Using the spin of an open shell in a 2-RDM bound: 8 electrons in 6 orbitals of the triplet [N]O

The triplet HNO (SMILES [N]O). It lies in the xy plane. Bond lengths in Å: N–O 1.30. We keep 8 electrons in 6 delocalized ROHF/6-31G* orbitals of the triplet, named by their main parts, and freeze the other 8. Filled in the mean field: 1 = σ(N–O) + s(N), 2 = σ(N–O) − s(N), 3 = pz(O). Half filled: 4 = p(N), 5 = pz(N). Empty: 6 = σ*(N–O).

H = Σ h_pq E_pq + ½ Σ (pq|rs)(E_pq E_rs − δ_qr E_ps), where E_pq = a_p†a_q + b_p†b_q, and a and b annihilate up and down electrons. Our bounds are for this finite model, defined by these rounded integrals, with h_pq = h_qp, (pq|rs) = (qp|rs) = (rs|pq) and all others zero. Repulsion integrals under 5 were replaced by their mean field. All energies are in millihartree.
h11 = −5230, h22 = −4283, h33 = −4013, h44 = −4086, h55 = −4045, h66 = −4044, h12 = −228, h14 = 21, h16 = −215, h24 = −1, h26 = 102, h35 = −175, h46 = 30
(11|11) = 766, (11|22) = 566, (11|33) = 575, (11|44) = 588, (11|55) = 588, (11|66) = 726, (22|22) = 659, (22|33) = 413, (22|44) = 598, (22|55) = 594, (22|66) = 585, (33|33) = 706, (33|44) = 396, (33|55) = 432, (33|66) = 582, (44|44) = 673, (44|55) = 599, (44|66) = 584, (55|55) = 653, (55|66) = 587, (66|66) = 742
(12|12) = 108, (13|13) = 50, (14|14) = 70, (15|15) = 63, (16|16) = 151, (23|23) = 17, (24|24) = 72, (25|25) = 72, (26|26) = 106, (34|34) = 6, (35|35) = 78, (36|36) = 28, (45|45) = 32, (46|46) = 35, (56|56) = 35
(11|12) = 96, (11|14) = −6, (11|16) = 47, (11|26) = −57, (11|35) = 20, (11|46) = −5, (22|12) = −51, (22|16) = 34, (22|26) = 72, (22|35) = 62, (22|46) = −7, (33|12) = 125, (33|14) = −5, (33|16) = −88, (33|26) = −120, (33|35) = −106, (44|12) = −56, (44|14) = −5, (44|16) = 110, (44|26) = 50, (44|35) = 77, (44|46) = −11, (55|12) = −47, (55|16) = 96, (55|26) = 41, (55|35) = 82, (55|46) = −8, (66|12) = 78, (66|14) = −7, (66|16) = 28, (66|26) = −43, (66|35) = 5, (66|46) = −5
(12|16) = −59, (12|26) = −88, (12|35) = −58, (13|15) = 28, (13|23) = 18, (13|25) = −27, (13|36) = −18, (13|56) = 29, (14|24) = −54, (14|46) = 37, (15|23) = −12, (15|25) = −52, (15|36) = 16, (15|56) = 32, (16|26) = 68, (16|35) = 77, (16|46) = −6, (23|25) = 11, (23|36) = −18, (23|56) = 6, (24|46) = −13, (25|56) = −14, (26|35) = 57, (34|45) = 9, (35|46) = −5

How cheaply can we narrow the window on the energy E of the lowest triplet, and how much comes from its spin alone? The variational 2-RDM (two-electron reduced density matrix) lower bound, or bootstrap, is a semidefinite program. Its unknowns are the one- and two-body moments (expectation values), and it minimizes ⟨H⟩ under conditions that the true state meets. The moments that it finds, the minimizer, need not be those of any state. They can be taken real, and averaged over spin rotations and the changes of orbitals' signs that leave H unchanged. For an open shell, averaging over rotations makes the program smaller but the bound weaker. We start with the sum rules ⟨N⟩ = 8, ⟨E_pq N⟩ = 8⟨E_pq⟩ and ⟨S²⟩ = 2, and with ⟨O†O⟩ ≥ 0 for every O that removes two electrons (the P condition), adds two (Q) or moves one (G). Our plan from the start is to take the state with Sz = S in place of the average over rotations. In the first step we compare that with some cheap conditions, and then we set a target for the gap. At each later step we try further conditions, going on to larger ones, up to a limit, if none gains much. We shortlist them by their results, and from that list keep the cheapest that meets the target, or else the cheapest that gains at least three quarters as much as the best.

For orbital 1, say, α1 = a1†a1, β1 = b1†b1, α1′ = 1 − α1, n1 = E11, m1 = 2 − n1, q1 = n1 − 1, S1 is its spin, and z1, s1 and d1 project on zero, single and double occupation. A configuration lists the number of electrons in each orbital. The upper bound comes from a truncated configuration-interaction (CI) trial state, here CI in the configurations 222110, 211121, 202112, 022112, 122111, 121121, 112112, 221120, 212111, 220112, 111122 and 221021, at −20621.665. Its main configurations, with their weights rounded down, are 222110 97.9%, 211121 0.41%, 202112 0.32%, 022112 0.30%, 122111 0.30%, 121121 0.23%. We build several such states with the help of full CI, which is affordable here, and pick one with a small error. Full CI also guides the search, by showing how much is left to gain. Numbers are computed in floating point unless they are called proved. Proved bounds are rounded outwards. Unproved energies and gains can be off by 1 in their last digit, as we round them so that they add up. Working uses the printed numbers, an expectation value given without working uses the unrounded moments, and a 0 may be a small number rounded.

Step 1. P, Q and G give −20626.793, which leaves a gap of 5.128. We show a few of the moments, rounded, in units of 10⁻⁴. We mostly pick ones that differ a lot from the trial state's, or that a test below depends on.
moment | meaning | trial state | minimizer
q4 | excess electrons in p(N) | 0 | 62
s4 | p(N) singly occupied | 10000 | 9936
z2 | orbital 2 empty | 32 | 49
m1n6 | holes in orbital 1 times electrons in σ*(N–O) | 217 | 301
q4n6 | excess electrons in p(N) times electrons in σ*(N–O) | 0 | 98
S2·S5 | spin correlation of orbital 2 and pz(N) | −3 | 28
E61 | an electron from orbital 1 to σ*(N–O) | −20 | −30
Against the trial state, the minimizer changes the terms of H that move no electrons by +5.31. Among the others, it saves most on moving an electron from orbital 1 to σ*(N–O) (−4.44), then a pair from orbital 2 to σ*(N–O) (−2.61), then two electrons from orbital 1 and pz(O) to pz(N) and σ*(N–O) (−2.60).

To find the numbered tests, we scan thousands of simple inequalities at the minimizer, and pick a few that it breaks, favouring short ones with a large estimated gain.

(1) The spin of pz(N) can couple to orbital 2 only while that holds one electron, and S2·S5 is −¾ in a singlet and ¼ in a triplet. So S2·S5 ≤ ¼ s2.
⟨¼ s2 − S2·S5⟩ = ¼(80) − 28 = −8, which is impossible. The trial state gives 19.7. Mixing in 8/27.7 ≈ 29% of the trial state would repair it, so alone it can close at most that much of the gap.

(2) An odd number of electrons in orbital 2 and σ*(N–O) leaves a net spin. With Y = 2 m1 + m2 − n6 − 1 and T = S2 + S6, Y + 2Tz is odd, so its square is at least 1, and averaging over rotations gives 3Y² + 4T² ≥ 3.
⟨Y²⟩ = ⟨1 − m2 + 3 n6 + 8 z1 + 2 z2 + 2 d6 + 4 m1m2 − 4 m1n6 − 2 m2n6⟩ = 10000 − 177 + 3(302) + 8(46) + 2(49) + 2(120) + 4(59) − 4(301) − 2(276) = 9915
⟨T²⟩ = ⟨¾ s2 + ¾ s6 + 2 S2·S6⟩ = ¾(80) + ¾(62) + 2(−33) = 40.5
⟨3Y² + 4T² − 3⟩ = 3(9915) + 4(40.5) − 30000 = −93, which is impossible. The trial state gives 108. So alone it can close at most 93/201 ≈ 46% of the gap.

(3) An orbital that is empty or doubly occupied acts as a spin ½ (Anderson's pseudospin), which adding a pair flips. W = ¼[(n4 − 1)(n6 − 1) − (E46² + E64²)] is a product of the pseudospins of p(N) and σ*(N–O). It is ¼ or −¾ if neither is singly occupied, and otherwise 0. So W ≤ ¼(1 − s4).
⟨¼(1 − s4) − W⟩ = ⟨¼ + ¼ q4 − ¼ s4 − ¼ q4n6 + ½ E64²⟩ = 2500 + ¼(62) − ¼(9936) − ¼(98) + ½(−39) = −12.5, which is impossible. The trial state gives 0.1.

Erdahl's T1 condition is ⟨O†O + OO†⟩ ≥ 0 for any sum O of products of three annihilators. The three-body terms cancel. T2 is like T1, but for products of a creator followed by two annihilators. T2′ extends T2 by letting each of its two squares add its own single annihilators, on any of the same orbitals, to O. Braces limit O to some orbitals. Three sets in braces give the orbitals for each of O's three factors. Doublet or quartet limits O to that spin. We can ask that a few orbitals have a positive reduced density matrix, with only the electron numbers and spins that the other orbitals can complete. Its higher moments are new unknowns, shared with any other condition on those orbitals.
A condition's cost is its number of Lagrange multipliers: one for an equation or inequality, and r(r + 1)/2 for each spin block with r rows, which makes 2034 for P, Q and G. Its least eigenvalue is that of its matrix at the current minimizer, in the moments' units, with a row for each distinct product of operators. Its gain is the rise in the bound when we add it and solve again. A density matrix has a row for each allowed state. Higher moments are chosen to make the least eigenvalue as large as possible, even where kept conditions share them.
Instead of averaging over rotations, we can take the member |ψ⟩ of the multiplet with Sz = S. Its up and down moments are then separate unknowns, the sum rules say that N↑ − 5, N↓ − 3 and S₊ = Σ a_p†b_p annihilate it, and each block has one change in Sz instead of one spin.
To search for good orbitals for a type of condition, we estimate the gains of many choices, solve with up to three of the most promising, and list the best. Other candidates may just take the orbitals of a numbered test. In all we solve with 16 conditions, and list 10.
condition | cost | least eigenvalue | gain
(3) alone | 1 | – | 0.017
(2) alone | 1 | – | 0.022
(1) alone | 1 | – | 0.014
(1) for every choice of orbitals | 30 | – | 0.014
density matrix of {1,2,6} | 77 | −1.8 | 0.546
T2′ on {4,6} | 81 | −11 | 0.011
T1 on {1,2,4,6} | 220 | −49 | 1.100
T1 on {1,2,6}{1,2,6}{2,4,5,6} | 379 | −49 | 1.524
doublet T2 on {1,2,3,5,6}†{4}{1,2,6} | 465 | −60 | 1.529
P, Q and G for Sz = S | 5772 | – | 4.596
Taking Sz = S gains most in this table, but we put a low cap on the others' cost. Adding all of T1 instead would gain 2.299 at a cost of 2695. As planned, we take Sz = S from now on, and the gap falls to 0.532. We set a target of 0.15.

Step 2.
moment | meaning | trial state | minimizer
m2 | holes in orbital 2 | 132 | 141
m2q4 | holes in orbital 2 times excess electrons in p(N) | 0 | 12
α4 − β4 | spin density of p(N) | 9979 | 9973
α5 − β5 | spin density of pz(N) | 9900 | 9892
E61 | an electron from orbital 1 to σ*(N–O) | −20 | −24

(4) X = α4 + β4 − β2′ takes integer values, so X(X − 1) ≥ 0.
⟨½X(X − 1)⟩ = ⟨β2′ − β2′α4 − β2′β4 + α4β4⟩ = 71 − 70 − 11 + 4 = −6, which is impossible. The trial state gives 0.

Spin-resolved P, Q and G count only the part of O|ψ⟩ whose spin equals its Sz = M ≥ 0. With O′ = [S₊, O] and O″ = [S₊, O′], its squared norm is ⟨O†O⟩ − ⟨O′†O′⟩/(2M + 2) + ⟨O″†O″⟩/(2(2M + 2)(2M + 3)).
(5) O = b1†b6† leads to M = 0, and has O′ = b1†a6† + a1†b6† and O″ = 2 a1†a6†.
⟨O†O⟩ = ⟨β1′ − β1′β6⟩ = 75 − 65 = 10
⟨O′†O′⟩ = ⟨α1′ + β1′ − β1′α6 − α1′β6 − 2 a1†b6†b1a6⟩ = 64 + 75 − 60 − 40 − 2(2) = 35
⟨O″†O″⟩ = ⟨4 α1′ − 4 α1′α6⟩ = 4(64) − 4(64) = 0
So the part with that spin has a squared norm proportional to 12⟨O†O⟩ − 6⟨O′†O′⟩ + ⟨O″†O″⟩ = 12(10) − 6(35) + 0 = −90, which is impossible. The trial state gives 7.1.

We solve with 13 conditions, and list 9.
condition | cost | least eigenvalue | gain
(5) alone | 1 | – | 0.096
(4) alone | 1 | – | 0.047
T2 on {4,6} | 116 | −1.7 | 0.010
T2′ on {4,6} | 216 | −1.7 | 0.011
T1 on {1,2,4,6} | 620 | −6.1 | 0.089
spin-resolved Q | 906 | −7.2 | 0.126
spin-resolved P | 906 | 0.29 | 0.000
T2 on {1,2,6}†{2,6}{1,2,6} | 1212 | −6.2 | 0.086
spin-resolved G | 3960 | −8.1 | 0.196
We keep spin-resolved G, and the gap falls to 0.336.

Step 3.
moment | meaning | trial state | minimizer
q5 | excess electrons in pz(N) | 85 | 89
s5 | pz(N) singly occupied | 9915 | 9910
α3 − β3 | spin density of pz(O) | 83 | 86
α5 − β5 | spin density of pz(N) | 9900 | 9895
E62E53 | electrons from orbital 2 to σ*(N–O) and from pz(O) to pz(N) | −895 | −923

We solve with 14 conditions, and list 8.
condition | cost | least eigenvalue | gain
T2′ on {4,6} | 216 | −0.28 | 0.000
spin-resolved P | 906 | 0 | 0.000
spin-resolved Q | 906 | −0.52 | 0.010
T2 on {1,2,6} | 1422 | −0.49 | 0.008
T2′ on {1,2,6} | 1896 | −0.50 | 0.010
T1 on {2,5,6}{1,2,3,6}{1,3,5,6} | 2462 | −1.8 | 0.057
T2 on {1,2,4,6}†{1,2,6}{1,2,6} | 2508 | −0.54 | 0.010
T1 on {1,2,3,5,6} | 2660 | −2.1 | 0.087
The last addition has cut the gain of spin-resolved Q from 0.126 to 0.010. We keep T1 on {1,2,3,5,6}, and the gap falls to 0.249.

Step 4. The unit is now 10⁻⁵.
moment | meaning | trial state | minimizer
n6 | electrons in σ*(N–O) | 2725 | 2764
s4 | p(N) singly occupied | 99996 | 99973
α4 − β4 | spin density of p(N) | 99792 | 99762
α5 − β5 | spin density of pz(N) | 98998 | 98970
E61E53 | electrons from orbital 1 to σ*(N–O) and from pz(O) to pz(N) | −6615 | −6698
Against the trial state, the minimizer changes the terms of H that move no electrons by +0.470. Among the others, it saves most on moving two electrons from orbital 1 and pz(O) to pz(N) and σ*(N–O) (−0.114), then two electrons from orbital 2 and pz(O) to pz(N) and σ*(N–O) (−0.113), then an electron from orbital 1 to σ*(N–O) (−0.109).

We solve with 11 conditions, and list 9.
condition | cost | least eigenvalue | gain
T2 on {1,2} | 116 | 93 | 0.000
T2 on {1,2,3,6}†{3}{2,3,5} | 884 | −2.3 | 0.003
spin-resolved Q | 906 | −2.4 | 0.004
spin-resolved P | 906 | 0 | 0.000
T2′ on {2,4,6} | 1896 | −2.7 | 0.001
T1 on {1,4}{2,3,5}{4,5,6} | 2162 | −9.1 | 0.014
T1 on {2,5,6}{1,2,3,6}{1,3,5,6} | 2462 | 0 | 0.000
all of T1 | 8610 | −9.8 | 0.064
T2 on {1,2,5,6}†{5,6}{1,2,3,6} | 8644 | −3.7 | 0.010
We keep all of T1, and the gap falls to 0.185.

Step 5.
moment | meaning | trial state | minimizer
q4 | excess electrons in p(N) | −4 | 5
s4 | p(N) singly occupied | 99996 | 99978
α2 − β2 | spin density of orbital 2 | −51 | −27
α4 − β4 | spin density of p(N) | 99792 | 99768
E61 | an electron from orbital 1 to σ*(N–O) | −197 | −240

We solve with 8 conditions, and list 6.
condition | cost | least eigenvalue | gain
density matrix of {1,2,6} | 116 | – | 0.004
spin-resolved P | 906 | 1.1 | 0.000
spin-resolved Q | 906 | −1.6 | 0.002
T2 on {1,2,6}†{1,2}{3,5} | 1488 | −2.9 | 0.005
T2 on {1,2,3,6} | 8432 | −5.5 | 0.027
T2 on {1,2,3,6}†{1,2,3,6}{1,3,5,6} | 19196 | −12 | 0.083
We keep T2 on {1,2,3,6}†{1,2,3,6}{1,3,5,6}, and the gap falls to 0.102.

That meets the target. All three spin-resolved conditions, in place of our additions, would leave 0.326. Leaving out each addition in turn would lose 0.003, 0.000, 0.013 and 0.083. So all of T1, the costliest that the target can spare, could now be dropped, which would save 8610 and leave a gap of 0.115. For comparison, P, Q and G for Sz = S would leave 0.196 with all of T1 at a cost of 8610, or 0.080 with all of T2′ at a cost of 109632.

For the conditions that we kept, the Lagrange multipliers write H as a constant plus terms with nonnegative expectation values (a sum-of-squares certificate, too long to print). Rounding them and the trial state, checking in exact arithmetic and rounding the result outwards proves −20621.768 ≤ E ≤ −20621.665.
Evaluating the certificate in the trial state shows where the remaining gap is, rounded so as to add up: 0.023 in Q, 0.014 in G, 0.024 in spin-resolved G, 0.023 in all of T1 and 0.018 in T2 on {1,2,3,6}†{1,2,3,6}{1,3,5,6}. The other conditions have under 0.001 each. Full CI gives −20621.745, so 0.080 of the gap is the trial state's own error.